Model of an ion on sidebands of two modes: second level of a sector

A doublet (σz = ±1, σ₊ = σ₋† = |↑⟩⟨↓|) couples to untruncated oscillators a and b. In units of a's quantum,
H = a†a + 1.25b†b + 0.5σz + 0.1(a²σ₊ + a†²σ₋) + 0.4(b†σ₊ + bσ₋).
Enclose the second-lowest eigenvalue E among the states that H connects to |0,0,↑⟩ (no quanta in a, none in b).

Bounds are rounded outwards (lower ones down, upper ones up). Gaps and percentage errors come from the printed numbers.

bσ₋ annihilates |0,0,↑⟩, and a†²σ₋ and b†σ₊ alternately generate |0,0,↑⟩, |2,0,↓⟩, |2,1,↑⟩, |4,1,↓⟩, |4,2,↑⟩, …. In this chain d(n) = ⟨n|H|n⟩ and β(n) = ⟨n−1|H|n⟩², counting sites from 0.
|2j,j,↑⟩: d(2j) = 2j + 1.25j + 0.5 = 3.25j + 0.5, β(2j) = 0.16j.
|2j+2,j,↓⟩: d(2j+1) = (2j+2) + 1.25j − 0.5 = 3.25j + 1.5, β(2j+1) = 0.01(2j+2)(2j+1).
Thus d = 0.5, 1.5, 3.75, 4.75, 7, 8, 10.25, 11.25, … and β = 0, 0.02, 0.16, 0.12, 0.32, 0.3, 0.48, 0.56, ….

For any weight q > 0, a link can lower the energy by at most qψ(n)² + (β/q)ψ(n−1)², by a completed square. So H ≥ diag R, with R(n) = d(n) − q(n) − β(n+1)/q(n+1) and q(0) = 0. For the tail, q(2j) = 2j and q(2j+1) = 0.8(2j+2) give
R(2j) = 3.25j + 0.5 − 2j − 0.0125(2j+1) = 1.225j + 0.4875,
R(2j+1) = 3.25j + 1.5 − 0.8(2j+2) − 0.08 = 1.65j − 0.18.
Beyond site 4, R(n) ≥ R(5) = 3.12 ≥ x = 1.45, so there the pivots of H − x, eliminated inwards by p(n) = d(n) − x − β(n+1)/p(n+1), are at least q(n). From q(5) = 4.8, rounding down:
p(4): 5.55 − 0.3/4.8 → 5.487
p(3): 3.3 − 0.32/5.487 → 3.241
p(2): 2.3 − 0.12/3.241 → 2.262
p(1): 0.05 − 0.16/2.262 → −0.021
p(0): −0.95 + 0.02/0.021 → 0.002
With one negative pivot, Sylvester's law of inertia allows at most one level below x, so E ≥ 1.45.

Cutting the chain after site 4 can only raise each level (Ritz). At x = 1.452, rounding up:
p(4): 5.548 → 5.548
p(3): 3.298 − 0.32/5.548 → 3.241
p(2): 2.298 − 0.12/3.241 → 2.261
p(1): 0.048 − 0.16/2.261 → −0.022
p(0): −0.952 + 0.02/0.022 → −0.042
Two are negative, so E < 1.452.

Likewise, with more digits and enough sites to converge, for levels 1 to 3:
level | uncoupled | lower | upper
1 | 0.5 | 0.4794 | 0.4795
2 | 1.5 | 1.4503 | 1.4504
3 | 3.75 | 3.6972 | 3.6973
Levels 1 and 2 stay at least 0.970 apart.

Levels 1 to 3 have the mean spacing D ≈ 1.61. Each row is a separate certificate, whose pivots keep more digits than the worked ones.
last site kept | lower (pivots) | upper (chain cut there) | gap/D | time
1 | 1.441 | 1.520 | 0.049 | 3 ms
2 | 1.4503 | 1.4515 | 7.5e-4 | 3 ms
3 | 1.450324 | 1.450352 | 1.7e-5 | 3 ms
4 | 1.45033163 | 1.45033187 | 1.5e-7 | 4 ms
5 | 1.4503316974 | 1.4503316995 | 1.3e-9 | 3 ms

The uncertified eigenvector's largest weights are 94.9% on |2,0,↓⟩, 3.0% on |2,1,↑⟩ and 2.1% on |0,0,↑⟩, with ⟨a†a⟩ ≈ 1.96, ⟨b†b⟩ ≈ 0.0300 and ⟨σz⟩ ≈ −0.899. Second-order perturbation theory about site 1 gives 1.5 + 0.02/1 − 0.16/2.25 ≈ 1.44889, which is too low by 0.090% of D.